Spectral gap of a quantum graph with 13 vertices and 18 wires

The wires are AB, BK, CK, DG, DI, EI, FJ, IJ of length 1; AC, AD, BE, CF, EH, HI, HM of length 2; FG, GL, JK of length 3. The Hamiltonian is −d²/dx², with ψ continuous and outgoing slopes that add up to zero at each vertex, so λ₁ = 0. Bound the gap λ₂. How far does it fall when a wire is cut at its midpoint?

Bounds are rounded outwards (lower ones down, upper ones up). Percentages and ratios come from the printed bounds.

Cutting GL or HM disconnects the graph, so rearrangement compares it only with an interval of the same length 31 (Nicaise): λ₂ ≥ π²/961 ≥ 0.0102.

From above, take ψ linear on each wire, with A = 0, B = −1, C = 0, D = 1, E = −2, F = 1, G = 4, H = −4, I = −1, J = 0, K = 0, L = 9, M = −6.

wire | ℓ | ∫ψ′² | ∫ψ | ∫ψ²
AB | 1 | 1 | −1/2 | 1/3
AC | 2 | 0 | 0 | 0
AD | 2 | 1/2 | 1 | 2/3
BE | 2 | 1/2 | −3 | 14/3
BK | 1 | 1 | −1/2 | 1/3
CF | 2 | 1/2 | 1 | 2/3
CK | 1 | 0 | 0 | 0
DG | 1 | 9 | 5/2 | 7
DI | 1 | 4 | 0 | 1/3
EH | 2 | 2 | −6 | 56/3
EI | 1 | 1 | −3/2 | 7/3
FG | 3 | 3 | 15/2 | 21
FJ | 1 | 1 | 1/2 | 1/3
GL | 3 | 25/3 | 39/2 | 133
HI | 2 | 9/2 | −5 | 14
HM | 2 | 2 | −10 | 152/3
IJ | 1 | 1 | −1/2 | 1/3
JK | 3 | 0 | 0 | 0
all | 31 | 118/3 | 5 | 763/3

With its mean removed, λ₂ ≤ (118/3)/(763/3 − 5²/31) = 1829/11789 ≤ 0.1552.

On all such functions, ∫ψ′² − 0.15∫ψ² has the diagonal (1.75, 2.3, 1.75, 2.3, 1.75, 1.533, 1.317, 1.2, 3.25, 2.083, 2.083, 0.1833, 0.4) and the off-diagonals −1.025 for ℓ = 1, −0.55 for ℓ = 2 and −0.4083 for ℓ = 3. Of its pivots 1.75, 1.70, 1.52, 2.03, 1.56, 1.33, 0.642, 1.00, 0.525, −2.76, 3.01, 0.043, 0.0045, one is negative, so these functions' gap exceeds 0.15. The rest of a general ψ vanishes at the vertices, adds its energy without a cross term, and costs at least π²/9. By Cauchy–Schwarz, 1/λ₂ ≤ 1/0.15 + 9/π², so λ₂ ≥ 0.1319. Dividing the wires into equal elements, the same two arguments give:

length | nodes | lower | upper | width/upper | time
1 | 26 | 0.1386 | 0.1406 | 1.4% | 2 ms
1/2 | 57 | 0.13888 | 0.13938 | 0.36% | 4 ms
1/4 | 119 | 0.13895 | 0.13908 | 0.093% | 10 ms
1/8 | 243 | 0.138969 | 0.139000 | 0.022% | 50 ms

On a wire of length ℓ, a solution of energy k² is fixed by its end values, which allows an exact count. The number of levels below k² is Σ⌊kℓ/π⌋ plus the number of negative Gaussian pivots of the vertex matrix with diagonal Σ cot kℓ and off-diagonals −1/sin kℓ.

Here every kℓ is below π, so only the pivots count.

k | pivots, A to M | count
0.37279 | 4.72, 4.60, 4.10, 5.48, 4.21, 3.58, 1.73, 2.73, 1.59, −6.05, 8.58, 0.105, 5.7×10⁻⁵ | 1
0.3728 | 4.72, 4.60, 4.10, 5.48, 4.21, 3.58, 1.73, 2.73, 1.59, −6.05, 8.58, 0.105, −0.00013 | 2

The count alone gives 0.1389723 ≤ λ₂ ≤ 0.1389799, and its lower bound is 14 times the first one.

A cut only removes a constraint, so it cannot raise λ₂. The same count is repeated for each wire that lies on a loop.

cut | trial ψ at its vertices | new λ₂ ≥ | new λ₂ ≤ | change of midpoint
DG | 1, 4 | 0.057053 | 0.057054 | −59%
FG | 1, 4 | 0.10120 | 0.10121 | −27%
HI | −4, −1 | 0.091108 | 0.091109 | −34%
DI | 1, −1 | 0.086673 | 0.086674 | −38%
EH | −2, −4 | 0.10796 | 0.10797 | −22%
AB | 0, −1 | 0.13219 | 0.13220 | −4.9%
AD | 0, 1 | 0.11656 | 0.11657 | −16%
BE | −1, −2 | 0.11219 | 0.11220 | −19%
BK | −1, 0 | 0.13700 | 0.13701 | −1.4%
CF | 0, 1 | 0.12957 | 0.12958 | −6.8%
EI | −2, −1 | 0.12405 | 0.12406 | −11%
FJ | 1, 0 | 0.11873 | 0.11874 | −15%
IJ | −1, 0 | 0.10667 | 0.10668 | −23%
AC | 0, 0 | 0.13897 | 0.13898 | unresolved
CK | 0, 0 | 0.13624 | 0.13625 | −2.0%
JK | 0, 0 | 0.13842 | 0.13843 | −0.40%

Among these, the largest fall is 59%, for DG.